A strict-correlation bound on the ground state of three electrons hopping on 10 sites of a square lattice

A finite lattice model has three spin-polarized electrons, at most one per site. The sites are A (1,0), B (0,1), C (1,1), D (2,1), E (0,2), F (1,2), G (2,2), H (0,3), J (1,3), K (2,3):

    A
  B C D
  E F G
  H J K

The Coulomb pair energy 60/r is rounded to w = 60, 42, 30, 27, 21, 20, 19 at squared distances r² = 1, 2, 4, 5, 8, 9, 10. An attraction −w to D (−90 on the site itself) gives the rounded site energies v = A −42, B −30, C −60, D −90, E −27, F −42, G −60, H −21, J −27, K −30. With n_i counting the particles on site i, the Hamiltonian is Ĥ = T + Σ v_i n_i + W, where W is the total repulsion and T hops with amplitude −t = −10 along the bonds AC, BC, BE, CD, CF, DG, EF, EH, FG, FJ, GK, HJ, JK. E₀ is its lowest eigenvalue.

Bounds are rounded outwards (lower ones down, upper ones up). Gaps come from the printed numbers.

The pair energies are
   B  C  D  E  F  G  H  J  K
A 42 60 42 27 30 27 19 20 19
B    60 30 60 42 27 30 27 21
C       60 42 60 42 27 30 27
D          27 42 60 21 27 30
E             60 30 60 42 27
F                60 42 60 42
G                   27 42 60
H                      60 30
J                         60

Upper bounds. Without hopping, a best configuration (list of occupied sites) is ADH, with repulsion 42 + 19 + 21 = 82 and site energy −153, so E₀ ≤ −71. A trial vector from diagonalizing 120 states gives E₀ ≤ −104.99, with ⟨n⟩ = A 0.37, B 0.21, C 0.32, D 0.89, E 0.13, F 0.10, G 0.18, H 0.20, J 0.32, K 0.28. Gaps are relative to the 33.99 that hopping gains.

Lower bounds. For any potential u, Ĥ = (T + Σ (v_i + u_i) n_i) + (W − Σ u_i n_i). The first part describes free fermions, and is at least the sum of its lowest filled levels, which are rounded down here. The second is classical, and is at least its minimum over the 120 configurations.
1. Take u = 0. The filled levels sum to −96.65 − 68.12 − 64.70 = −229.47. The classical minimum is 68, at AHK. So E₀ ≥ −161.47 (gap 166%).
2. Take u = −v, which leaves bare hopping. The filled levels sum to −28.78 − 15.90 − 14.15 = −58.83. The classical minimum is 82 − 153 = −71, at ADH (tied with ADK). So E₀ ≥ −129.83 (gap 73%).
3. Take the mean field of the trial occupations, Σ_{j≠i} w_ij ⟨n_j⟩, rounded and shifted: u = (11, 18, 49, 0, 23, 53, 47, 4, 14, 9). The filled levels sum to −92.62 − 37.23 − 34.92 = −164.77. The classical minimum is 114 − 119 = −5, at CEG. So E₀ ≥ −169.77 (gap 191%).
4. Maximize over u, which is Kohn–Sham theory with the strictly correlated functional, and round: u = (17, 12, 45, 51, 15, 36, 41, 0, 11, 8). The filled levels sum to −49.44 − 38.30 − 33.97 = −121.71. The classical minimum is 114 − 104 = 10, at ADF (tied with ADJ, BDJ, BDK, CDJ, CGH, DEG and DEK). So E₀ ≥ −111.71 (gap 20%).

Before u is rounded, mixtures of the free ground states and of the classical minima share one density, A 0.25, B 0.23, C 0.32, D 0.76, E 0.20, F 0.13, G 0.27, H 0.24, J 0.28, K 0.32 (uncertified). The determinant of the filled levels is itself a trial state, with energy at most −100.4. The gap of 6.72 has two sources: the trial vector lies 2.16 above step 4's sum of levels and 4.56 above its classical minimum. Eight of the vector's likeliest configurations are
configuration | repulsion W | Σu | W − Σu above its minimum | probability
ADJ | 42 + 20 + 27 = 89 | 79 | 0 | 0.111
CDJ | 60 + 30 + 27 = 117 | 107 | 0 | 0.094
CDK | 60 + 27 + 30 = 117 | 104 | 3 | 0.071
BDK | 30 + 21 + 30 = 81 | 71 | 0 | 0.069
ADH | 42 + 19 + 21 = 82 | 68 | 4 | 0.069
BDJ | 30 + 27 + 27 = 84 | 74 | 0 | 0.060
ADK | 42 + 19 + 30 = 91 | 76 | 5 | 0.059
CDH | 60 + 27 + 21 = 108 | 96 | 2 | 0.055

Changing the hopping, with u optimized anew and each gap relative to that hopping's gain:
t | E₀ ≥, with u = 0 | E₀ ≥, best u | E₀ ≤ | gap
1 | −142.3 | −72.390 | −72.286 | 8.1%
3 | −144.1 | −78.53 | −77.21 | 21%
10 | −161.5 | −111.71 | −104.99 | 20%
30 | −254.9 | −221.28 | −208.88 | 9.0%
100 | −654.8 | −626.08 | −611.41 | 2.7%